A ±J spin glass on the triangular lattice, repeating every 16 sites

The infinite triangular lattice consists of the integer points (x, y), with metric R² = x² + xy + y². Spins σ = ±1 have H = −Σ J σσ′, with bonds on the pairs at R² = 1. The couplings have periods (4,0) and (0,4). Counting x from 0 along each row, the rows y = 0 to 3 of a cell are abcd, efgh, ijkl, mnop. Two letters name a bond, which may cross into the next cell. Unless listed, J = 1.

Sample 1: J = −1 on ad, ae, ah, be, cp, eh, im.
Sample 2: J = −1 on ab, ah, an, be, bn, cp, dh, dm, dp, ef, ei, el, fg, gj, hk, ko, no.
Sample 3: J = −1 on ah, bn, ef, ei, hl, ip, jm, lo.
Sample 4: J = −1 on am, cf, cg, cp, dg, dp, ef, gh, gj, gk, hk, im, jn, kn, lo, lp.

Bound each sample's ground-state energy per cell, E₀, over all configurations of the infinite lattice.

Per cell, E = −S + 2W, where S is the sum of the strengths |J|, and W is that sum over the broken (positive) terms. A loop with a negative product of J is frustrated: it must break a bond. If such loops are weighted so that those through each term add to at most its strength, their total weight is at most W. Those tried here repeat no letter, and loops must close in the infinite lattice.

Sample 1 has S = 48. Its shortest candidates have 3 terms (adm, aeh, bef, cdp, cop, ehl, ijm, imp), and the best weights give W ≥ 5. Breaking ad, be, cp, eh, im in every cell would pay for these, but gives ahdm no break. Allowing up to 4, 5 terms (26, 64 candidates) gives 6, 7.
The certificate puts weight 1 on cop, ehl, ijm, abfe, adpm, ahdmn, bcfie. So E₀ ≥ −48 + 2·7 = −34.
Setting σ = +1 on the whole cell breaks ad, ae, ah, be, cp, eh, im, so W = 7 and E₀ = −34. The shortest loops proved 71% of W. A ground state can break terms with spare strength only at zero density, and here these are bn, bo, cd, cg, dg, fg, fj, gh, gj, gk, hk, il, ip, jk, jn, kl, kn, ko, lo, lp, no.

Sample 2 has S = 48. Its shortest candidates have 3 terms (abn, adm, aeh, amn, cfg, cop, dgh, ehl, ghk, gjk, hkl, klo), and the best weights give W ≥ 8. Breaking am, an, cf, co, dg, eh, gk, kl in every cell would pay for these, but gives bcgf no break. Allowing up to 4, 5 terms (32, 78 candidates) gives 17/2, 9.
The certificate puts weight 1 on aeh, abn, adm, cfg, dgh, gjk, hkl, bcpo, cdplo. So E₀ ≥ −48 + 2·9 = −30.
Setting σ = +1 only on a, e, o, and reversing all spins with each step of (0,4), breaks ad, an, dh, eh, fg, gj, hk, lo, op, so W = 9 and E₀ = −30. The shortest loops proved 89% of W. Strength is spare on be, bf, ef, ei, el, fi, fj, ij, il, im, ip, jm, jn, kn, ko, mn, mp, no.

Sample 3 has S = 48. Its shortest candidates have 3 terms (abn, adh, aeh, bef, bno, ehl, eil, hkl, ijm, ilp, imp, jmn, klo, lop), and the best weights give W ≥ 8.
The certificate puts weight 1 on abn, adh, bef, eil, hkl, imp, jmn, lop. So E₀ ≥ −48 + 2·8 = −32.
Setting σ = +1 on the whole cell breaks ah, bn, ef, ei, hl, ip, jm, lo, so W = 8 and E₀ = −32. Strength is spare on ae, am, bc, bo, cd, cf, cg, co, cp, dg, dm, dp, eh, fg, fi, fj, gh, gj, gk, ij, jk, kn, ko, no.

Sample 4 has S = 48. Its shortest candidates have 3 terms (adm, amn, bcf, bef, cop, dmp, efi, fgj, ghk, hkl, ijm, ilp, imp, jmn, klo, kno), and the best weights give W ≥ 10.
The certificate puts weight 1 on amn, bcf, cop, dmp, efi, fgj, ghk, ijm, ilp, kno. So E₀ ≥ −48 + 2·10 = −28.
Setting σ = +1 only on f, g, m, n, o, p, and reversing all spins with each step of (0,4), breaks am, bf, cp, dp, fi, fj, hk, ip, jm, ko, so W = 10 and E₀ = −28. Strength is spare on ab, ad, ae, ah, be, bn, bo, cd, cg, dg, dh, eh, el, hl, jk, jn, kl, lo.

All this took 0.3 s, with the cell's loops already listed.